Casimir bounds for Mn₁₀ as a pair of 5-rings joined by one bond

All 10 sites are Mn³⁺ (s = 2). H = Σ J Sᵢ·Sⱼ over 11 bonds (model values, cm⁻¹):
J = 12 on 1–6
J = 10 on 2–3, 3–4, 4–5, 7–8, 8–9, 9–10
J = −8 on 1–2, 1–5, 6–7, 6–10
Bound E₀, the lowest of its 9,765,625 energies, by splitting H into solvable pieces.

Bounds are rounded outwards (lower ones down, upper ones up). Gaps, the slack and its shares come from the printed numbers.

If H is a sum of pieces, E₀ is at least the sum of their lowest eigenvalues. S(A) sums the spins on the sites A, so S(A)² = Σ s(s+1) + 2Σ Sᵢ·Sⱼ. Two such spins of sizes a and b, coupled to c (written a ⊗ b → c), have S(A)·S(B) = [c(c+1) − a(a+1) − b(b+1)]/2. Images are under the 8 symmetries generated by (7 10)(8 9), (2 5)(3 4) and (1 6)(2 7)(3 8)(4 9)(5 10).

Minimizing each bond, E₀ ≥ −4×8×2×2 − 12×2×(2 + 1) − 6×10×2×(2 + 1) = −560. That would need S₃·S(2,4) = −2×6 = −12, below its minimum −10.

A star is a site with some of its neighbours. A linear program shares the couplings among stars:
  5 S₃·S(2,4) ≥ −5×2×(4 + 1) = −50; likewise S₄·S(3,5), S₈·S(7,9) and S₉·S(8,10)
  −8 S₁·S₂ ≥ −8×2×2 = −32; likewise S₁·S₅, S₆·S₇ and S₆·S₁₀
  12 S₁·S₆ ≥ −12×2×(2 + 1) = −72
  5 S₂·S₃ ≥ −5×2×(2 + 1) = −30; likewise S₄·S₅, S₇·S₈ and S₉·S₁₀
Pairs in several pieces get their full J: 2×5 = 10 on 2–3, 3–4 (and pairs equivalent by symmetry). So E₀ ≥ −4×50 − 4×32 − 72 − 4×30 = −520.

S(A)², S(B)² and S(A)·S(B) commute, so mixed pieces are solvable too, bonded or not:
  −8 S₁·S(2,5) + 2.5 S(2,5)² is least at 2 ⊗ 3 → 5: −8×6 + 2.5×12 = −18 [2 images]
  −2.5 S₂·S(4,5) + 2.5 S(4,5)² is least at 2 ⊗ 1 → 3: −2.5×2 + 2.5×2 = 0 [4 images]
  5 S₃·S(2,4) + 1.25 S(2,4)² is least at 2 ⊗ 4 → 2: 5×(−10) + 1.25×20 = −25 [4 images]
  12 S₁·S₆ ≥ −12×2×(2 + 1) = −72
Pairs in several pieces get their full J: 2×5 = 10 on 2–3, 3–4; 2.5 − 2.5 = 0 on 2–4; 5 − 2×2.5 = 0 on 2–5 (and pairs equivalent by symmetry). Subtract the squares' s(s+1) terms, 40×6 = 240. So E₀ ≥ −2×18 − 4×25 − 72 − 240 = −448.

Any state's mean energy bounds E₀ from above. A collinear state with 2, 4, 6, 7, 9 down frustrates 1–2, 6–10 and gives −48 − 6×40 − 2×32 + 2×32 = −288. In a coupled state Sᵢ acts as gᵢS(A) (projection theorem), with g = 1 at first. Joining A to B adds the energy K times the product S(A)·S(B), where K = Σ J gᵢgⱼ over the bonds between them:
  Align S(2,4) to 4: g = 1/2.
  Align S(8,10) to 4: g = 1/2.
  S(2,4) with S₃, 4 ⊗ 2 → 2: product (6 − 20 − 6)/2 = −10, K = 2×10×(1/2) = 10, energy −100; g scales by (20 − 10)/6 = 5/3 and −2/3.
  S(8,10) with S₉, 4 ⊗ 2 → 2: product (6 − 20 − 6)/2 = −10, K = 2×10×(1/2) = 10, energy −100; g scales by (20 − 10)/6 = 5/3 and −2/3.
  S₇ with S(8,9,10), 2 ⊗ 2 → 1: product (2 − 6 − 6)/2 = −5, K = 10×(5/6) = 25/3, energy −125/3; g scales by 1/2 and 1/2.
  S₆ with S(7,8,9,10), 2 ⊗ 1 → 3: product (12 − 6 − 2)/2 = 2, K = −8×(1/2) − 8×(5/12) = −22/3, energy −44/3; g scales by (6 + 2)/12 = 2/3 and 1/3.
  S₁ with S(6…10), 2 ⊗ 3 → 1: product (2 − 6 − 12)/2 = −8, K = 12×(2/3) = 8, energy −64; g scales by (6 − 8)/2 = −1 and 2.
  S(1,6…10) with S(2,3,4), 1 ⊗ 2 → 3: product (12 − 2 − 6)/2 = 2, K = −8×(−1)×(5/6) = 20/3, energy 40/3; g scales by (2 + 2)/12 = 1/3 and 2/3.
  S(1,2,3,4,6…10) with S₅, 3 ⊗ 2 → 1: product (2 − 12 − 6)/2 = −8, K = −8×(−1/3) + 10×(5/9) = 74/9, energy −592/9.
So E₀ ≤ −2×100 − 125/3 − 44/3 − 64 + 40/3 − 592/9 = −3355/9, with S = 1.

method | certified E₀ | relative gap to −414.51
11 bonds | ≥ −560.00 | 35%
+ 16 stars | ≥ −520.00 | 25%
11 pieces as above | ≥ −448.00 | 8.1%
SDP, ⟨O†O⟩ ≥ 0 for O linear in the spins (12 moments, <0.1 s) | ≥ −519.99 | 25%
SDP, O quadratic (197 moments, 0.1 s) | ≥ −419.53 | 1.2%
collinear | ≤ −288.00 | 31%
coupled | ≤ −372.77 | 10%
matrix-product state (54 multiplets kept, S = 0, 1 s) | ≤ −414.51 | 0

Uncertified ⟨Sᵢ·Sⱼ⟩, averaged over images, in the matrix-product state (coupled state in brackets): 2.84 (0.71) on 1–2, −5.19 (−5.33) on 1–6, −4.30 (−4.65) on 2–3, −4.45 (−5.00) on 3–4. The last split's slack, −414.51 + 448 = 33.49, divides among its pieces by how far their means in that state (from unrounded correlations) exceed their minima:
piece | mean | minimum | share with images
−2.5 S₂·S(4,5) + 2.5 S(4,5)² | 2.8 | 0 | 33%
12 S₁·S₆ | −62.3 | −72 | 29%
−8 S₁·S(2,5) + 2.5 S(2,5)² | −13.6 | −18 | 26%
5 S₃·S(2,4) + 1.25 S(2,4)² | −24.07 | −25 | 11%
Rounding makes the shares total 99%.